Weighted clusters for the spin-1 bilinear-biquadratic model on a modulated square lattice, J = (1, 0.2), b = 0.8

Spins 1 sit on an infinite square lattice with a periodic pattern of couplings. Its 2D cell has three sites (A1, A2, B), and A2(−1,0) is A2 shifted by (−1,0) cells. Each cell's six bonds form two symmetry classes:
class 1, J₁ = 1: A1–A2, A1–A2(−1,0) (making chains)
class 2, J₂ = 0.2: A1–B(0,1), A1–B(−1,1), A2–B, A2–B(1,0) (making one-dimensional strands)
H = Σ J [Sᵢ·Sⱼ + b (Sᵢ·Sⱼ)²] counts each bond once, with b = 0.8 and ħ = 1. Bound the ground-state energy per site, e.

Bounds are rounded outwards (lower ones down, upper ones up). Unless stated otherwise, gaps and percentages come from the printed numbers.

Let c₁, c₂ be the means of ⟨S·S⟩ over each class and q₁, q₂ those of ⟨(S·S)²⟩ over each class. Then e = (2/3)c₁ + (4/15)c₂ + (8/15)q₁ + (16/75)q₂. One bond has S·S = −2, −1, 1 at total spin 0, 1, 2, with levels 1.2, −0.2, 1.8 in class 1; 0.24, −0.04, 0.36 in class 2. Term by term, e ≥ −(2/3) × 0.2 − (4/3) × 0.04 > −0.1867.

Any state bounds e from above. These repeat a unit along the given cell vectors, perhaps with commuting or disjoint gates on top, so that interval arithmetic can evaluate them on the infinite lattice.
optimized unit | repeated by | e ≤
six unentangled spins | (1,0) (1,−2) | 0.56 + 10⁻⁶
two 10-site and four 1-site clusters | (4,0) (1,−2) | 0.3347
two 10-site and four 1-site clusters joined by five 3-site gates | (4,0) (1,−2) | 0.3102

For Anderson's cluster bound, spread one cell's total couplings, 2 for c₁, 0.8 for c₂, 1.6 for q₁ and 0.64 for q₂, over the matching terms in a cluster, to make an operator W. Averaged over its symmetry copies, ⟨W⟩ = 3e in the ground state, so e ≥ λ/3 for its lowest eigenvalue λ. The weights can be tuned, and other terms added with weights that cancel over equivalent places, since neither changes that average. These are six of 42 clusters tried with tuned weights, each the best trade-off of bound and simplicity in its size range, except V, picked as a weaker contrast:
I, A1 with two of its four neighbours and one further site: A1, A2, A2(−1,0), B
II, a class-2 bond with three of its six neighbours: A1, B(0,1), A1(1,0), A2, A2(−1,0)
III, A1 with its four neighbours and two further sites: A1, A2, A2(−1,0), B(0,1), B(−1,1), A1(1,0), A1(−1,0)
IV, A1 with its four neighbours and three further sites: A1, A2, A2(−1,0), B, B(0,1), B(−1,1), A1(1,0), A1(−1,0)
V, a class-2 square with four of its eight neighbours: A1, B(0,1), A2(−1,1), B(−1,1), A2, A1(0,1), A2(−1,0), A1(−1,1)
VI, a class-1 bond with its six neighbours and two further sites: A1, A2, A1(1,0), A2(−1,0), B, B(0,1), B(1,0), B(−1,1), A1(−1,0), A2(1,0)

The table has certified lower bounds on e, with the number of free weights in brackets. The gap is from a row's best bound to the best trial state's energy, relative to 0.6854, that state's depth below the infinite-temperature energy 224/225.
cluster | sites | bonds by class | equal weights | tuned weights | added pair terms | added four-site terms | gap | seconds
I | 4 | 2+2 | 0.1288 | none free | none free | none free | 26% | <0.1
II | 5 | 3+2 | 0.1366 | 0.1790 (6) | 0.1807 (8) | 0.1808 (9) | 19% | 0.1
III | 7 | 4+4 | 0.2019 | 0.2189 (4) | 0.2268 (6) | 0.2282 (7) | 12% | 0.5
IV | 8 | 4+6 | 0.1992 | 0.2272 (6) | 0.2364 (12) | 0.2371 (30) | 11% | 3
V | 8 | 4+4 | 0.1091 | none free | none free | none free | 29% | 0.1
VI | 10 | 5+8 | 0.2156 | 0.2445 (10) | 0.2536 (24) | not run | 8.3% | 35
On VI, tuned weights close 31% of the gap from 0.2156 and added pair terms 9.6%. The 7 sites of III beat the 8 of V by 0.1191.

Number the sites of VI from 1 to 10. Each row's terms share its weight evenly.
for | terms | equal weight | mean in a ground state of that W | tuned weight
c₁ | 1–2 | 0.4 | −0.742 | 0.7
c₁ | 1–4, 2–3 | 0.8 | −0.778 | 0.98
c₁ | 3–10, 4–9 | 0.8 | −0.952 | 0.32
c₂ | 1–6, 2–5 | 0.2 | −0.467 | 0.26
c₂ | 1–8, 2–7 | 0.2 | −0.339 | 0.35
c₂ | 3–6, 4–5 | 0.2 | −0.483 | 0.09
c₂ | 7–10, 8–9 | 0.2 | −0.272 | 0.1
q₁ | 1–2 | 0.32 | 1.217 | 0.55
q₁ | 1–4, 2–3 | 0.64 | 1.173 | 0.81
q₁ | 3–10, 4–9 | 0.64 | 1.059 | 0.24
q₂ | 1–6, 2–5 | 0.16 | 1.326 | 0.23
q₂ | 1–8, 2–7 | 0.16 | 1.259 | 0.3
q₂ | 3–6, 4–5 | 0.16 | 1.216 | 0.04
q₂ | 7–10, 8–9 | 0.16 | 1.341 | 0.07
Equal weights let c₁ be −0.952 on 3–10 but −0.742 on the equivalent 1–2. Tuning gives these two terms the weights 0.16 and 0.70, and both means become −0.836 in a mixture of the tuned W's lowest states. For total Sᶻ = 0, 1, 2, 3, 4, W's lowest levels are 0.7334, 0.7334, 0.7497, 0.7631, 0.7869, and no other sector goes below the least of them. With these rounded weights, interval Cholesky factorization proves W ≥ 0.7333, so e ≥ 0.2444. The table's 0.2445 comes from a separate certificate, with the weights tuned to seven decimals.

That optimum still tells apart operators that the lattice makes equivalent. Added terms equalize the sets (a), (b) and (c) in turn, each the best of up to four tried, using five of the 14 further free weights.
set | added terms | mean just before its turn | weight
(a) | S·S on 1–7, 2–8 | −0.101 | 0.108
(a) | S·S on 3–5, 4–6 | −0.240 | −0.05
(a) | S·S on 5–9, 6–10 | −0.658 | −0.058
(b) | (S·S)² on 1–7, 2–8 | 1.337 | 0.066
(b) | (S·S)² on 3–5, 4–6 | 1.262 | −0.035
(b) | (S·S)² on 5–9, 6–10 | 1.186 | −0.031
(c) | S·S on 5–6 | −0.901 | −0.01
(c) | S·S on 5–8, 6–7 | −0.655 | 0.01
The 14 earlier weights are now 0.659, 1.028, 0.313, 0.291, 0.295, 0.125, 0.089, 0.513, 0.827, 0.26, 0.201, 0.225, 0.142, 0.072. With this rounding, W ≥ 0.7591, so e ≥ 0.2530, a gain of 0.0086. With unrounded weights, the three steps bring 78%, 16% and 6% of the gain. The table's 0.2536 comes from a separate certificate, with all 24 free weights tuned to seven decimals.

The best lower bound is the table's entry for VI with added pair terms, whose certificate isn't printed. So 0.2536 ≤ e ≤ 0.3102, which is 0.2498 to 0.3064 below the unentangled state's 0.56. Diagonalizing 12 sites with periods (2,0) (1,−2) gives an uncertified 0.3082.
uncertified mean | optimum of cluster VI | best trial state | difference × coefficient in e
c₁ | −0.8417 | −0.9030 | −0.0409
c₂ | −0.3568 | −0.3910 | −0.0091
q₁ | 1.1711 | 1.3124 | 0.0754
q₂ | 1.3374 | 1.4835 | 0.0312
The last column adds up to 0.0566, which is cluster VI's gap.

Retuning cluster IV, without added terms, at other values of b gives these bounds, beside its uncertified means:
b | e ≥ | c₁ | c₂ | q₁ | q₂
0.2 | −0.7650 | −1.35 | −1.08 | 2.34 | 2.06
0.4 | −0.3550 | −1.30 | −1.03 | 2.14 | 1.99
0.6 | −0.0133 | −1.02 | −0.61 | 1.46 | 1.54
1 | 0.4415 | −0.76 | −0.35 | 1.08 | 1.22
1.2 | 0.6469 | −0.73 | −0.32 | 1.05 | 1.18
1.6 | 1.0465 | −0.69 | −0.28 | 1.02 | 1.15
Used as a trial state at another b, the original ground state has energy e + ((2/3)q₁ + (4/15)q₂)(b − 0.8), which can't be below that row's bound. Since e ≤ 0.3102, b = 0.6 gives (2/3)q₁ + (4/15)q₂ ≤ (−0.0133 − 0.3102)/(−0.2) ≤ 1.618.